Which solvable potential comes closest to a linear potential with a Yukawa centre?

In the continuum in three dimensions, H = −∇² + V(r) (ħ = 1, mass ½), with V(r) = r − e^(−0.5r)/r. With n radial nodes, bound the levels (n = 0, ℓ = 3), (n = 0, ℓ = 4), (n = 0, ℓ = 6) and (n = 2, ℓ = 3) by pointwise comparison with solvable potentials. Errors, in brackets, are relative to the kinetic energy.

Bounds are rounded outwards (lower ones down, upper ones up). Errors and the gap come from the printed numbers.

Let U be V plus the centrifugal term. If U − W ≥ c everywhere, min–max puts each level above c plus W's level, and U − W ≤ c puts it below. Each c is proved in interval arithmetic, for rounded parameters. Only some of the forms tried are listed. On each side the last is the best, leaving aside any that barely improves on a simpler one. Errors are measured from the middle of the node count's interval.

For n = 0, ℓ = 3, U = r − e^(−0.5r)/r + 12/r², and a validated node count gives 4.97686 < E < 4.97687, with a kinetic energy near 1.74.
- The Coulomb form, W = s(s − 1)/r² − b/r, has the level −b²/(2n + 2s)². With s = 4 and b = 10.3: W = 12/r² − 10.3/r and U − W ≥ 6.353, tightest at r ≈ 3.1. Adding −(10.3/8)² ≈ −1.658 gives E ≥ 4.69 (16%).
- The Pöschl–Teller form, W = α²s(s − 1)/sinh²(αr) − α²b(b + 1) sech²(αr), has the level −α²(b − s − 2n)² if b > s + 2n. With α = 0.17, s = 3.7 and b = 15.4: W = 0.288711/sinh²(0.17r) − 7.298984 sech²(0.17r) and U − W ≥ 8.92337, tightest at r ≈ 2.3. Adding −(0.17·11.7)² ≈ −3.95612 gives E ≥ 4.9672 (0.56%).
- From below, the search found no gain from moving s away from 4 in the Coulomb form.
- The oscillator form, W = s(s − 1)/r² + b²r², has the level b(4n + 2s + 1). With s = 4 and b = 0.392: W = 12/r² + 0.153664r² and U − W ≤ 1.57, tightest at r ≈ 3.4. Adding 0.392·9 ≈ 3.528 gives E ≤ 5.10 (7.1%).
- The trigonometric Rosen–Morse form, W = s(s − 1)α²/sin²(αr) − bα cot(αr), has the level −b²/(2n + 2s)² + α²(n + s)² inside a wall at π/α. With α = 0.31, s = 4.95 and b = 10.2: W = 1.87899525/sin²(0.31r) − 3.162 cot(0.31r) and U − W ≤ 3.7015, tightest at r ≈ 4.0. Adding 1.5345² − (10.2/9.9)² ≈ 1.2932 gives E ≤ 4.995 (1.0%).
- From above, the search found no gain from moving s away from 4 in the oscillator form.
The gap is 1.6%. This is how far the two best curves lie from U:
r | 1.7 | 2.4 | 3.3 | 4.2 | 5.2
probability inside r | 2% | 14% | 52% | 85% | 98%
Pöschl–Teller, below | 0.0371 | 0.0003 | 0.0035 | 0.0032 | 0.0555
trigonometric Rosen–Morse, above | 0.0950 | 0.0052 | 0.0071 | 0.0009 | 0.0845

For n = 0, ℓ = 4, U = r − e^(−0.5r)/r + 20/r², and a validated node count gives 5.74514 < E < 5.74515, with a kinetic energy near 1.98.
- Coulomb, with s = 5 and b = 13.7: W = 20/r² − 13.7/r and U − W ≥ 7.359, tightest at r ≈ 3.6. Adding −(13.7/10)² ≈ −1.877 gives E ≥ 5.48 (13%).
- Pöschl–Teller, with α = 0.14, s = 4.64 and b = 20.7: W = 0.33103616/sinh²(0.14r) − 8.804124 sech²(0.14r) and U − W ≥ 10.79433, tightest at r ≈ 2.8 and 4.6. Adding −(0.14·16.06)² ≈ −5.05530 gives E ≥ 5.7390 (0.31%).
- Oscillator, with s = 5 and b = 0.362: W = 20/r² + 0.131044r² and U − W ≤ 1.871, tightest at r ≈ 3.9. Adding 0.362·11 ≈ 3.982 gives E ≤ 5.86 (5.8%).
- Trigonometric Rosen–Morse, with α = 0.26, s = 6.29 and b = 14.5: W = 2.24932916/sin²(0.26r) − 3.77 cot(0.26r) and U − W ≤ 4.4121, tightest at r ≈ 2.8. Adding 1.6354² − (14.5/12.58)² ≈ 1.3460 gives E ≤ 5.759 (0.70%).

For n = 0, ℓ = 6, U = r − e^(−0.5r)/r + 42/r², and a validated node count gives 7.13113 < E < 7.13114, with a kinetic energy near 2.41.
- Coulomb, with s = 7 and b = 21.5: W = 42/r² − 21.5/r and U − W ≥ 9.252, tightest at r ≈ 4.6. Adding −(21.5/14)² ≈ −2.358 gives E ≥ 6.89 (10%).
- Pöschl–Teller, with α = 0.11, s = 6.53 and b = 29.8: W = 0.43694189/sinh²(0.11r) − 11.105864 sech²(0.11r) and U − W ≥ 13.67878, tightest at r ≈ 5.6. Adding −(0.11·23.27)² ≈ −6.55206 gives E ≥ 7.1267 (0.18%).
- Oscillator, with s = 7 and b = 0.327: W = 42/r² + 0.106929r² and U − W ≤ 2.3179, tightest at r ≈ 4.7. Adding 0.327·15 ≈ 4.9050 gives E ≤ 7.223 (3.8%).
- Trigonometric Rosen–Morse, with α = 0.21, s = 8.77 and b = 22.1: W = 3.00510189/sin²(0.21r) − 4.641 cot(0.21r) and U − W ≤ 5.3355, tightest at r ≈ 5.7. Adding 1.8417² − (22.1/17.54)² ≈ 1.80432 gives E ≤ 7.1399 (0.36%).

For n = 2, ℓ = 3, U = r − e^(−0.5r)/r + 12/r², and a validated node count gives 7.4486 < E < 7.4487, with a kinetic energy near 2.54.
- Coulomb, with s = 4 and b = 17.5: W = 12/r² − 17.5/r and U − W ≥ 8.336, tightest at r ≈ 4.1. Adding −(17.5/12)² ≈ −2.127 gives E ≥ 6.20 (49%).
- Pöschl–Teller, with α = 0.13, s = 3.68 and b = 24.1: W = 0.16667456/sinh²(0.13r) − 10.222979 sech²(0.13r) and U − W ≥ 11.9667, tightest at r ≈ 2.0 and 6.2. Adding −(0.13·16.42)² ≈ −4.5565 gives E ≥ 7.410 (1.5%).
- Oscillator, with s = 4 and b = 0.31: W = 12/r² + 0.0961r² and U − W ≤ 2.588, tightest at r ≈ 5.2. Adding 0.31·17 ≈ 5.270 gives E ≤ 7.86 (16%).
- Trigonometric Rosen–Morse, with α = 0.24, s = 5.56 and b = 16: W = 1.46036736/sin²(0.24r) − 3.84 cot(0.24r) and U − W ≤ 5.3591, tightest at r ≈ 2.2 and 6.5. Adding 1.8144² − (16/15.12)² ≈ 2.1723 gives E ≤ 7.532 (3.3%).

By these comparisons, the step from (n = 0, ℓ = 6) up to (n = 2, ℓ = 3) is between 0.27 and 0.41, which proves their order.